Inner projections for two particles in a two-dimensional trap, with Rydberg-dressed repulsion

Two particles in ℝ² have H = ½(p₁² + p₂² + r₁² + r₂²) + V in oscillator units, with V = 800/(1 + r⁶) at distance r. E is the lowest level with relative angular momentum 4 (as for bosons) and an unexcited centre of mass.

Bounds are rounded outwards (lower ones down, upper ones up). Gaps come from the printed numbers.

Write the state as f(r) times the free r⁴ exp(−r²/4). On f, H = 6 + K + V, and means ⟨…⟩ have the weight r⁹ exp(−r²/2). Here Krᵏ = k rᵏ − k(k + 8) rᵏ⁻², so Kr² = −20 + 2r² and Kr³ = −33r + 3r³. Its levels are 0, 2, 4, … ⟨Krᵏ⟩ = 0 and ⟨r⟩ = μ = (315/128)√(π/2) ≈ 3.084328 give ⟨r²⟩ = 10, ⟨r³⟩ = 11μ, ⟨r⁴⟩ = 120, ⟨r⁵⟩ = 143μ, ⟨r⁶⟩ = 1680, ⟨r⁷⟩ = 2145μ, ⟨r⁸⟩ = 26880, ⟨r⁹⟩ = 36465μ, ⟨r¹⁰⟩ = 483840, ⟨r¹¹⟩ = 692835μ and ⟨r¹²⟩ = 9676800.

Schwarz's inequality gives V ≥ |g⟩⟨g|/⟨g²/V⟩ for any g. Choosing g = (K − ε)f makes this weaker repulsion solvable: it lifts as many of K's levels above ε as the quadratic form G = ⟨fg⟩ + ⟨g²/V⟩ has negative directions. Try f = 1, with Kf = 0 and 1/V = (1 + r⁶)/800:
⟨(1 + r⁶)f²⟩ = ⟨1 + r⁶⟩ = 1 + 1680 = 1681.
So G = (1681/800)ε² − ε, negative from 0 to 0.476. Hence E − 6 ≥ 0.475.

At ε = 1.028, one level must be lifted:
f = 1 − 0.45r² + 0.038r³
g = 7.972 − 1.254r − 0.4374r² + 0.074936r³
⟨fg⟩ ≈ ⟨7.972 − 1.254r − 4.0248r² + 0.942172r³ + 0.149178r⁴ − 0.0503424r⁵ + 0.002847568r⁶⟩ ≈ −3.69680
⟨g²/V⟩ ≈ ⟨0.07944098 − 0.02499222r − 0.006751737r² + 0.0028647235r³ + 4.2240900×10⁻⁶r⁴ − 0.000081942516r⁵ + 0.079447999r⁶ − 0.02499222r⁷ − 0.006751737r⁸ + 0.0028647235r⁹ + 4.2240900×10⁻⁶r¹⁰ − 0.000081942516r¹¹ + 7.0192551×10⁻⁶r¹²⟩ ≈ 3.69450.
G ≈ −0.00230 < 0, so E − 6 ≥ 1.028. Bazley's projection on 1, 2, 4, 8 and 16 of K's eigenfunctions gives 0.475, 0.896, 1.0348, 1.0382 and 1.041445.

Building f from the first n of 1, r², r³, …, with Rayleigh–Ritz in the same, encloses E − 6. Gaps are relative to V's shift of this level, about 1.04.
n | lower | upper | gap | time
2 | 0.89 | 1.07 | 17% | 10 ms
3 | 1.028 | 1.060 | 3.1% | 0.28 s
4 | 1.033 | 1.050 | 1.6% | 0.13 s
6 | 1.0390 | 1.0420 | 0.29% | 20 ms
8 | 1.04127 | 1.04169 | 0.040% | 40 ms
12 | 1.041479 | 1.041508 | 0.0028% | 70 ms
16 | 1.0414934 | 1.0414971 | 0.00036% | 0.13 s
24 | 1.041496038 | 1.041496128 | 8.7×10⁻⁶% | 0.27 s
So 7.041496038 ≤ E ≤ 7.041496128.